A particle in a polyomino of 15 squares with one partition

· · A B · ·
C D E F G ·
H I J K L M
· · N O · ·

A to O are unit squares. A wall of zero thickness stands between F and G. Bound the lowest eigenvalue λ of the continuum −∇² in the lettered region, with ψ = 0 on its walls. Where is the coarse lower bound's slack?

Bounds are rounded outwards (lower ones down, upper ones up). Gaps come from the printed bounds.

Enlarging the region lowers λ, so the enclosing 6×4 box gives λ ≥ π²(1/36 + 1/16) ≥ 0.8910. Rounding it into a disc of the same area 15 also lowers it (Faber–Krahn), so λ ≥ 2.4048²π/15 ≥ 1.211. Along a wall-to-wall chord of length ℓ, the kinetic energy is at least π²/ℓ² per unit probability. Summed over the axis-parallel chords through a point, 1/ℓ² is 1/36 + 1/16 = 13/144 in J and K; 1/16 + 1/16 = 1/8 in E and F; 1/36 + 1/4 = 5/18 in H, I and L; 1/16 + 1/4 = 5/16 in A, B, C, D, N and O; 1/36 + 1 = 37/36 in M; 1/4 + 1 = 5/4 in G. So λ ≥ 13π²/144 ≥ 0.8910.

The inscribed 2×4 rectangle ABEFJKNO gives λ ≤ 5π²/16 ≤ 3.085. A better trial state mixes the normalized ground states of three rectangles, each extended by zero: u₁ on ABEFJKNO (2×4, level 3.085), u₂ on CDEFHIJK (4×2, level 3.085) and u₃ on HIJKLM (6×1, level 10.15). Where they overlap, (∫uᵢuⱼ, ∫∇uᵢ·∇uⱼ) is (0.509, 0.629) for u₁u₂; (0.415, 0.370) for u₁u₃; (0.486, 1.34) for u₂u₃. These are rounded to the safe side, and ψ = 10u₁ + 10u₂ + u₃ has ∫ψ² ≥ 320.82 and ∫|∇ψ|² ≤ 787.15, so λ ≤ 2.454.

Hersch's method gives each shared edge its own number p, and adds p∫ψ² over that edge to the energy on one side and −p∫ψ² on the other, which changes nothing in total. Each square then separates into intervals with these Robin coefficients at their ends (∞ at walls), and λ is at least the lowest square's level. The table gives each interval's two coefficients and its ground state, with rounded constants and coordinates measured within the square, and adds up the exact levels, each rounded down.

square | x ends: ground state | y ends: ground state | level ≥
A | (∞, 0.4): sin(1.79x) | (−1.4, ∞): sinh(1.14(1−y)) | 3.206 − 1.301 = 1.905
B | (−0.4, ∞): sin(1.26(1−x)) | (−0.9, ∞): sin(0.542(1−y)) | 1.598 + 0.294 = 1.892
C | (∞, −1.1): sinh(0.553x) | (0, ∞): cos(πy/2) | −0.307 + 2.467 = 2.160
D | (1.1, −0.8): sinh(0.727x + 0.79) | (0, ∞): cos(πy/2) | −0.529 + 2.467 = 1.938
E | (0.8, 0.4): cos(1.03x − 0.66) | (−0.1, 1.4): sin(0.892(1−y) + 0.57) | 1.061 + 0.795 = 1.856
F | (−0.4, ∞): sin(1.26(1−x)) | (−0.3, 0.9): sin(0.524(1−y) + 0.53) | 1.598 + 0.274 = 1.872
G | (∞, ∞): sin(πx) | (−2.8, ∞): sinh(2.78(1−y)) | 9.869 − 7.720 = 2.149
H | (∞, −1.1): sinh(0.553x) | (∞, 0): sin(πy/2) | −0.307 + 2.467 = 2.160
I | (1.1, −0.8): sinh(0.727x + 0.79) | (∞, 0): sin(πy/2) | −0.529 + 2.467 = 1.938
J | (0.8, 0.2): cos(0.926x − 0.71) | (1.3, 0.1): cos(1.01y − 0.91) | 0.856 + 1.018 = 1.874
K | (−0.2, 2): sin(0.925(1−x) + 0.43) | (1, 0.3): cos(1.04y − 0.76) | 0.855 + 1.089 = 1.944
L | (−2, 2.8): sinh(1.99(1−x) + 0.89) | (∞, 2.8): sin(2.43y) | −3.950 + 5.892 = 1.942
M | (−2.8, ∞): sinh(2.78(1−x)) | (∞, ∞): sin(πy) | −7.720 + 9.869 = 2.149
N | (∞, 0.2): sin(1.69x) | (∞, −1.3): sinh(0.978y) | 2.851 − 0.956 = 1.895
O | (−0.2, ∞): sin(1.43(1−x)) | (∞, −1): y | 2.050

Hence λ ≥ 1.856, set by E. Subdividing tightens this. Each row below uses the optimal p on its grid for the lower bound, and Rayleigh–Ritz with piecewise biquadratic functions for the upper one. Graded parts grow as 1:3:5:… from both ends.

parts per side | numbers p | functions | lower | upper | gap/upper | time
1 | 19 | 39 | 1.905 | 2.121 | 10% | 8 ms
2 equal | 98 | 197 | 1.975 | 2.096 | 5.8% | 20 ms
4 equal | 436 | 873 | 2.025 | 2.085 | 2.9% | 50 ms
8 equal | 1832 | 3665 | 2.052 | 2.081 | 1.4% | 0.2 s
8 graded | 1832 | 3665 | 2.063 | 2.078 | 0.72% | 0.2 s
16 graded | 7504 | 15009 | 2.0726 | 2.0767 | 0.20% | 1.1 s

The certificate's 1.856 closes 75% of the gap between Faber–Krahn's 1.211 and the upper bound 2.0767.

With undivided squares, the best p makes all 15 levels equal, and their Lagrange multipliers act as probabilities. On the best trial state the 15 inequalities have a total slack of 2.0767 − 1.905 ≈ 0.17. The shares, uncertified, are:

square | multiplier | trial probability | slack
J | 24.2% | 25.0% | 27.8%
E | 22.8% | 23.6% | 24.2%
K | 14.9% | 14.2% | 22.9%
F | 10.1% | 11.0% | 2.9%
I | 7.4% | 7.2% | 3.9%
D | 7.3% | 7.1% | 3.5%
N | 3.4% | 3.0% | 4.1%
A | 2.7% | 2.5% | 3.8%
O | 2.9% | 2.5% | 1.2%
B | 1.8% | 1.8% | 0.4%
C, H (each) | 0.7% | 0.8% | <0.1%
L | 1.0% | 0.5% | 4.0%
G | 0.1% | <0.1% | 1.3%
M | <0.1% | <0.1% | <0.1%